# Decoupling the two spins with squares of Cholesky vectors: one C=S bond of thioacetaldehyde with the three bonds at C2 each 24° out of plane

Thioacetaldehyde (C₂H₄S, SMILES CC=S, with its heavy atoms numbered from the left), with the three bonds at C2 each 24° out of plane. Bond lengths in Å: C2–S 1.61. We keep 4 electrons in 4 localized RHF/cc-pVDZ orbitals, and freeze the other 28. Filled in the mean field: 1 = σ(C2–S), 2 = π(C2–S). Empty: 3 = π*(C2–S), 4 = σ*(C2–S). The exchange integrals (pq|pq) listed below are rounded up, to keep the repulsion positive.

H = Σ h_pq E_pq + ½ Σ (pq|rs) (E_pq E_rs − δ_qr E_ps), where E_pq = a†_p↑ a_q↑ + a†_p↓ a_q↓. It is defined by these rounded integrals, in units of 5 millihartree, with h_pq = h_qp and (pq|rs) = (qp|rs) = (rs|pq). Any others are zero.
h11 = −482, h22 = −339, h33 = −295, h44 = −265, h13 = 6, h14 = −17, h23 = −16, h24 = −7, h34 = −6
(11|11) = 138, (11|22) = 92, (11|33) = 90, (11|44) = 113, (22|22) = 82, (22|33) = 82, (22|44) = 84, (33|33) = 89, (33|44) = 87, (44|44) = 104
(12|12) = 11, (13|13) = 4, (14|14) = 25, (23|23) = 26, (24|24) = 5, (34|34) = 7
(11|13) = −3, (11|14) = 10, (11|23) = 8, (11|24) = 4, (22|13) = 1, (22|14) = 3, (22|23) = 3, (22|24) = 3, (33|12) = 2, (33|13) = 1, (33|14) = 9, (33|23) = 11, (33|24) = 1, (44|13) = −2, (44|14) = 9, (44|23) = 6, (44|24) = 2
(12|13) = 2, (12|14) = 3, (12|23) = 5, (12|24) = −1, (12|34) = 6, (13|14) = 1, (13|23) = 2, (13|24) = 3, (13|34) = 2, (14|23) = 18, (14|34) = −3, (23|34) = −2

Proved bounds are rounded outwards, and the gaps between them come from the printed numbers. Means, estimates and other approximate numbers below are rounded one at a time, so a list of them can miss its exact total in the last digit, and one that shows as zero may just be small. The bounds and gains that are used to compare choices come from unrounded coefficients, so a proof with rounded ones can differ from them. Choices that are combined are tuned again together, so their gains do not simply add.

The aim is to bound the lowest energy E of 4 electrons from below. Every level has a state with two electrons of each spin. One spin then has 6 states, against 36 for both together. So the plan is to pay for the repulsion between opposite spins with squares, and to solve what is left for each spin exactly.

## A trial state

H is small enough to diagonalize numerically, so we use the ground state and its energy to choose a short trial state, allowing up to seven configurations and 26 determinants in all. For an upper bound, mix these configurations, where |↑↓20⟩ means a†_1↑ a†_2↓ a†_3↑ a†_3↓ acting on the vacuum, and so on:
φ1 = |2200⟩
φ2 = |2020⟩
φ3 = |↑↑↓↓⟩ − 2|↑↓↑↓⟩ + |↑↓↓↑⟩ + |↓↑↑↓⟩ − 2|↓↑↓↑⟩ + |↓↓↑↑⟩
φ4 = |0202⟩
φ5 = |0022⟩
φ6 = |↑↓20⟩ − |↓↑20⟩
φ7 = |2↑0↓⟩ − |2↓0↑⟩
The determinant |2200⟩ has the energy −2·482 − 2·339 + 138 + 82 + 4·92 − 2·11 = −1076. By the Slater–Condon rules, the lower triangle of ⟨φi|H + 1076|φj⟩ is
φ1: 0
φ2: 26, 101
φ3: 108, 72, 3222
φ4: 25, 0, 72, 380
φ5: 0, 25, 108, 26, 483
φ6: −4, 4, 36, 0, 0, 342
φ7: 2, −4, −48, −6, 0, −4, 218
Take ψ = 100 φ1 − 22 φ2 − 3 φ3 − 6 φ4 + 2 φ5 + 2 φ6 − 2 φ7. Then ⟨ψ|H + 1076|ψ⟩ = −109714 and ⟨ψ|ψ⟩ = 10648, so E ≤ −1076 − 109714/10648 ≤ −1086.30.

## The repulsion between the spins

For one spin, let δn1 be the occupation of orbital 1 less its value in φ1, let T12 = a†_1 a_2 + a†_2 a_1, and so on, and let X_pq be δn_p for p = q and T_pq for p < q. Then
H = −404 + H↑ + H↓ + C, with C = Σ (pq|rs) X_pq↑ X_rs↓.
Here H↑ has all the terms that act only on up electrons, along with the mean field of the down electrons in φ1, and likewise H↓. Eliminate δn4, since the δn add up to zero, and factorize C by Cholesky's method, each time taking the largest remaining diagonal element among the T that excite φ1. With the vectors rounded, and their weights lowered to keep the rest positive,
C = 25.8 L1↑ L1↓ + 12.6 L2↑ L2↓ + 4.9 L3↑ L3↓ + 2 L4↑ L4↓ + C′
L1 = T23 + 0.08 δn1 − 0.12 δn2 + 0.19 δn3 + 0.19 T12 + 0.08 T13 + 0.69 T14 − 0.08 T34
L2 = T14 − 0.03 δn1 − 0.3 δn2 − 0.27 δn3 − 0.03 T12 − 0.03 T13 + 0.02 T23 − 0.12 T34
L3 = T24 + 0.4 δn1 + 0.2 δn2 − 0.2 δn3 − 0.2 T12 + 0.6 T13
L4 = T13 − 1.14 δn1 + 1.24 δn2 + 1.5 δn3 + 1.06 T12 − 0.02 T14 − 0.03 T23 + 0.03 T24 + 1.03 T34
Exact elimination shows that the matrix of C′ is positive too, so C′ is a sum of more such terms.

## The plain squares

The square (L↑ + L↓)² shows that L↑ L↓ ≥ −½ L↑² − ½ L↓². Using this for every term cancels the repulsion within each spin too, and leaves each spin the one-electron operator
F = −366 − 111 δn1 − 53 δn2 − 14 δn3 + 58.5 δn4 − T12 + 2 T13 − T14 − 2 T23 + 4 T24 − 6.5 T34
Its lowest eigenvalue, rounded down and checked in exact arithmetic, gives Onsager's bound, E ≥ −404 − 2·366.28 = −1136.56, which is about 50.26 below the upper bound. In φ1, each T_ia from a filled to an empty orbital has ⟨T_ia²⟩ = 1, so these squares have the mean Σ (ia|ia) = 4 + 25 + 26 + 5 = 60.

## Squares that nearly vanish

Let A be the anti-Hermitian partner of L, with a†_i a_a − a†_a a_i in place of each such T_ia, and no other terms. Then L + A annihilates φ1. For any w > 0 and any y,
w |L↑ + y A↑ + L↓/4w|² = ½ L↑ L↓ + w |L↑ + y A↑|² + L↓²/16w,
where |B|² = B†B, and the same square with the spins exchanged pays for the other half. The plain square has w = ¼ and y = 0. With y near 1, a larger w lowers φ1 less, but lowers the state that L excites more. Suppose that L has the weight K, and that the state excited by its first T lies Δ above φ1 in F. If nothing else mattered, the best values would be w = √(Δ² + K²)/4K and y = Δ/√(Δ² + K²), and would raise the bound by K + Δ − √(Δ² + K²).

That estimate takes each vector alone, and ignores all other states and terms. The last column is what each really adds to those above it, with every w and y tuned (computed, not proved).

| vector | K | Δ | estimated w | estimated gain | computed gain |
| --- | --- | --- | --- | --- | --- |
| L1 | 25.8 | 39 | 0.5 | 18.04 | 25.86 |
| L2 | 12.6 | 169.5 | 3.4 | 12.13 | 10.87 |
| L3 | 4.9 | 111.5 | 5.7 | 4.79 | 5.44 |
| L4 | 2 | 97 | 12.1 | 1.98 | 1.24 |

Treat L1, L2, L3 and L4, and keep the plain squares for the rest. Each spin is then left with the matrix F − Σ K (w |L + y A|² + L²/16w − ½ L²). Rounding can spoil the best w and y, so for a proof we tune them three times, with different safety margins, and keep the best rounded set.
Tuning gives (w, y) = (0.4, 0.76) for L1, (w, y) = (1.53, 0.98) for L2, (w, y) = (1.46, 1.13) for L3 and (w, y) = (0.43, 0.67) for L4. With one spin's occupations written in a row, the diagonal elements of its matrix are then about
1100: −344.4, 1010: −342.2, 0110: −284.1, 1001: −285.7, 0101: −270.8, 0011: −308.0
Its lowest eigenvector has a weight of about 0.99 on the mean field, and its lowest eigenvalue is at least −344.59. So E ≥ −404 − 2·344.59 = −1093.18.

The lower bound is at most 6.88 below the upper bound. Evaluating each nonnegative part in ψ shows where that slack lies.

| part | slack |
| --- | --- |
| the squares for L1 | 2.28 |
| the squares for L2 | 0.86 |
| the squares for L3 | 0.66 |
| the squares for L4 | 0.87 |
| the plain squares for the rest of C | 1.38 |
| each spin's matrix, above its lowest eigenvalue | 0.84 |
| rounding of the total and of the rows above | −0.01 |

We also tried measuring each X in the squares from a new centre, found by a numerical search. A proof with the new centres raises the bound by only about 0.58, so keep the simpler one.

## Result

So −1093.18 ≤ E ≤ −1086.30 is proved for this Hamiltonian. The window is 6.88 wide (about 34 millihartree), against the 10.3 by which the upper bound lies below the mean-field determinant. Diagonalizing in floating point gives E ≈ −1086.61, which isn't part of the proof.

# The same method for one N–N π bond and two lone pairs of triazene with its N1–N2 bond stretched to 1.95 Å

Triazene (H₃N₃, SMILES NN=N, with its heavy atoms numbered from the left), with its N1–N2 bond stretched from 1.32 to 1.95 Å. Bond lengths in Å: N2–N3 1.22. We keep 6 electrons in 4 localized RHF/6-31G* orbitals, and freeze the other 18. Filled in the mean field: 1 = sp(N3), 2 = π(N2–N3), 3 = p(N1). Empty: 4 = π*(N2–N3). The exchange integrals (pq|pq) listed below are rounded up, to keep the repulsion positive.

H = Σ h_pq E_pq + ½ Σ (pq|rs) (E_pq E_rs − δ_qr E_ps), where E_pq = a†_p↑ a_q↑ + a†_p↓ a_q↓. It is defined by these rounded integrals, in millihartree, with h_pq = h_qp and (pq|rs) = (qp|rs) = (rs|pq). Any others are zero.
h11 = −2699, h22 = −2472, h33 = −1790, h44 = −2156, h23 = 5, h24 = 184, h34 = −56
(11|11) = 736, (11|22) = 484, (11|33) = 180, (11|44) = 495, (22|22) = 545, (22|33) = 217, (22|44) = 547, (33|33) = 630, (33|44) = 231, (44|44) = 580
(12|12) = 38, (13|13) = 2, (14|14) = 47, (23|23) = 3, (24|24) = 173, (34|34) = 11
(11|23) = −17, (11|24) = −142, (11|34) = 32, (22|23) = −4, (22|24) = −7, (22|34) = 32, (33|23) = 3, (33|24) = 34, (33|34) = −51, (44|23) = −2, (44|24) = 14, (44|34) = 33
(12|13) = −4, (12|14) = −38, (13|14) = 5, (23|24) = 17, (24|34) = −4

The aim is to bound the lowest energy E of 6 electrons from below. Every level has a state with three electrons of each spin. One spin then has 4 states, against 16 for both together.

## A trial state

H is small enough to diagonalize numerically, so we use the ground state and its energy to choose a short trial state, allowing up to seven configurations and 26 determinants in all. For an upper bound, mix these configurations, where |2220⟩ means a†_1↑ a†_1↓ a†_2↑ a†_2↓ a†_3↑ a†_3↓ acting on the vacuum, and so on:
φ1 = |2220⟩
φ2 = |2022⟩
φ3 = |0222⟩
The determinant |2220⟩ has the energy −2·2699 − 2·2472 − 2·1790 + 736 + 545 + 630 + 4·484 + 4·180 + 4·217 − 2·38 − 2·2 − 2·3 = −8573. By the Slater–Condon rules, the lower triangle of ⟨φi|H + 8573|φj⟩ is
φ1: 0
φ2: 173, 733
φ3: 47, 38, 1098
Take ψ = 50 φ1 − 11 φ2 − 2 φ3. Then ⟨ψ|H + 8573|ψ⟩ = −104943 and ⟨ψ|ψ⟩ = 2625, so E ≤ −8573 − 104943/2625 ≤ −8612.9.

## The repulsion between the spins

For one spin, let δn1 be the occupation of orbital 1 less its value in φ1, let T12 = a†_1 a_2 + a†_2 a_1, and so on, and let X_pq be δn_p for p = q and T_pq for p < q. Then
H = −3673 + H↑ + H↓ + C, with C = Σ (pq|rs) X_pq↑ X_rs↓.
Eliminate δn4, since the δn add up to zero, and factorize C by Cholesky's method, each time taking the largest remaining diagonal element among the T that excite φ1. With the vectors rounded, and their weights lowered to keep the rest positive,
C = 171 L1↑ L1↓ + 46 L2↑ L2↓ + 10 L3↑ L3↓ + C′
L1 = T24 − 0.9 δn1 − 0.12 δn2 + 0.12 δn3 + 0.1 T23 − 0.02 T34
L2 = T14 − 0.81 T12 + 0.11 T13
L3 = T34 − 0.37 δn1 − 0.13 δn2 − 7.65 δn3 + 0.03 T23 − 0.05 T24
Exact elimination shows that the matrix of C′ is positive too, so C′ is a sum of more such terms.

## The plain squares

The square (L↑ + L↓)² shows that L↑ L↓ ≥ −½ L↑² − ½ L↓². Using this for every term cancels the repulsion within each spin too, and leaves each spin the one-electron operator
F = −2565.5 − 310.5 δn1 − 359.5 δn2 − 59 δn3 − 15.5 δn4 − 26.5 T23 − 30.5 T24 − 32 T34
Its lowest eigenvalue, rounded down and checked in exact arithmetic, gives Onsager's bound, E ≥ −3673 − 2·2583.1 = −8839.2, which is about 226.3 below the upper bound. In φ1, each T_ia from a filled to an empty orbital has ⟨T_ia²⟩ = 1, so these squares have the mean Σ (ia|ia) = 47 + 173 + 11 = 231.

## Squares that nearly vanish

The last column is what each really adds to those above it, with every w and y tuned (computed, not proved).

| vector | K | Δ | estimated w | estimated gain | computed gain |
| --- | --- | --- | --- | --- | --- |
| L1 | 171 | 344 | 0.6 | 130.8 | 62.0 |
| L2 | 46 | 295 | 1.6 | 42.4 | 5.8 |
| L3 | 10 | 43.5 | 1.1 | 8.9 | 21.2 |

Treat L1, L2 and L3, and keep the plain squares for the rest.
Tuning gives (w, y) = (0.31, 0.47) for L1, (w, y) = (1.55, 0.42) for L2 and (w, y) = (0.25, 1.31) for L3. With one spin's occupations written in a row, the diagonal elements of its matrix are then about
1110: −2530, 1101: −2534, 1011: −2318, 0111: −2428
Its lowest eigenvector has a weight of about 0.71 on the mean field, and its lowest eigenvalue is at least −2539.1. So E ≥ −3673 − 2·2539.1 = −8751.2.

The lower bound is at most 138.3 below the upper bound.

| part | slack |
| --- | --- |
| the squares for L1 | 36.9 |
| the squares for L2 | 51.2 |
| the squares for L3 | 5.2 |
| the plain squares for the rest of C | 6.7 |
| each spin's matrix, above its lowest eigenvalue | 38.2 |
| rounding of the total and of the rows above | 0.1 |

## Recentring

Each spin can now move away from the mean field without paying for the repulsion between the two spins' displacements. To make it pay, measure each X from a new centre x. Then
C = Σ (pq|rs) [(X↑ − x)_pq (X↓ − x)_rs + x_pq (X↑ + X↓ − x)_rs].
Treat the first term as before, with the same A, and give each spin its own linear term and half of the constant. The best centres are the means of the X in the lowest state, or mixture of states, that results.

In the present eigenvector, the largest means are about −0.28 for δn3, 0.29 for δn4 and 0.90 for T34. A numerical search leads to the centres −0.07 for δn2, −0.05 for δn3, 0.12 for δn4, 0.12 for T23, 0.01 for T24 and 0.08 for T34.
Tuning gives (w, y) = (0.48, 0.85) for L1, (w, y) = (1, 0.96) for L2 and (w, y) = (0.29, 1.26) for L3. With one spin's occupations written in a row, the diagonal elements of its matrix are then about
1110: −2484, 1101: −2451, 1011: −2452, 0111: −2449
Its lowest eigenvector has a weight of about 0.20 on the mean field, and its lowest eigenvalue is at least −2484.8. So E ≥ −3673 − 2·2484.8 = −8642.6.

The lower bound is at most 29.7 below the upper bound.

| part | slack |
| --- | --- |
| the squares for L1 | 3.1 |
| the squares for L2 | 6.2 |
| the squares for L3 | 8.9 |
| the plain squares for the rest of C | 7.5 |
| each spin's matrix, above its lowest eigenvalue | 3.9 |
| rounding of the total and of the rows above | 0.1 |

## Result

So −8642.6 ≤ E ≤ −8612.9 is proved for this Hamiltonian. The window is 29.7 millihartree wide, against the 39.9 by which the upper bound lies below the mean-field determinant. Diagonalizing in floating point gives E ≈ −8613.5, which isn't part of the proof.